Two proposed lower bounds for 6 electrons (3 up, 3 down) in a 3D trap

In the 3D continuum and in oscillator units, 6 electrons (3 up, 3 down) have H = Σ (pᵢ² + rᵢ²)/2 + Σ 3/(2rᵢⱼ), with 15 pairs. E is the lowest energy.
Test these claims.
(a) The ground state without repulsion, at 13, has a mean rᵢⱼ² of 4.6. By Jensen's inequality E ≥ 13 + 22.5/√4.6.
(b) The oscillator shells give at least 13, and by convexity the classical potential energy is at least 33.75/9^(1/3), so E ≥ 13 + 33.75/9^(1/3).

Final and intermediate bounds are rounded outwards (lower ones down, upper ones up) unless marked otherwise, with their coefficients rounded in the safe direction. The gap comes from the printed bounds.

1. A determinant. Fill the unit oscillator's orbitals, labelled by Cartesian quanta: (0,0,0) (1,0,0) (0,0,1) for spin up; (0,0,0) (1,0,0) (0,1,0) for spin down. The pair distribution follows from the form factors ⟨a|e^(ik·r)|b⟩, quoted without e^(−x/2), where x = k²/2. Each mode contributes the Laguerre polynomial Lₙ(y) on the diagonal, and the squared modulus (m!/n!)y^(n−m)[Lₘ^(n−m)(y)]² between m < n quanta, with y half the square of that component of k. The squared form factors between different orbitals average to x/3 for (0,0,0)(1,0,0), (0,0,0)(0,0,1), (0,0,0)(0,1,0); x²/15 for (1,0,0)(0,0,1), (1,0,0)(0,1,0).
Averaged over directions, the square of the diagonal form factors' sum is 36 − 16x + 28x²/15.
Exchange removes the sum of all squared moduli, 3 + 8x²/15 (spin up) and 3 + 8x²/15 (spin down).
Halving the rest, Σ⟨e^(ik·rᵢⱼ)⟩ = (15 − 8x + 0.4x²)e^(−x). By Fourier transformation, xʲe^(−x) adds to ⟨rˢ⟩ the Gaussian's value times (−s/2)(1 − s/2)…(j − 1 − s/2).
In Σ⟨1/rᵢⱼ⟩ the powers of x count as 1, 1/2, 3/4 times √(2/π), which gives (15 − 4 + 0.3)·√(2/π) ≤ 9.0161.
No particle can lose a quantum, so the centre of mass is in its ground state, and the relative motion has the oscillator energy 4 + 15/2 = 23/2, half of it kinetic.

2. The upper bound. Stretching only the relative coordinates by t gives ⟨H⟩ ≤ 3/2 + 23/(4t²) + 23t²/4 + 13.525/t. At t = 1.25, E ≤ 24.99.

3. A bound that holds. 1/r is convex in r², so 1/r ≥ 3/(2d) − r²/(2d³) for any d > 0, which leaves a solvable oscillator. The sum of rᵢⱼ² is the particle number times the sum of squared distances from the centre of mass, so only the relative modes soften, to a frequency Ω. Here Ω² = 1 − 9/d³ and the constant is 33.75/d. Filling shells, the relative modes give at least (23/2)Ω. At and near the optimized d:
d = 2.3: Ω = √(1 − 9/2.3³) ≥ 0.5101 and E ≥ 3/2 + (23/2)·0.5101 + 33.75/2.3 ≥ 22.04
d = 2.6: Ω = √(1 − 9/2.6³) ≥ 0.6985 and E ≥ 3/2 + (23/2)·0.6985 + 33.75/2.6 ≥ 22.51
d = 3.2: Ω = √(1 − 9/3.2³) ≥ 0.8516 and E ≥ 3/2 + (23/2)·0.8516 + 33.75/3.2 ≥ 21.84

4. The claims.
(a) comes to about 23.49, which the bounds here don't decide. The argument fails. Jensen's inequality needs the mean rᵢⱼ² of the interacting state, which is free to expand.
(b) comes to 29.22 (rounded down), and is false: the trial state lies at least 4.23 below it. Both numbers use the whole trap.

Result: 22.51 ≤ E ≤ 24.99. The gap is 20.7% of the trial energy's rise above the free level, 24.99 − 13 = 11.99.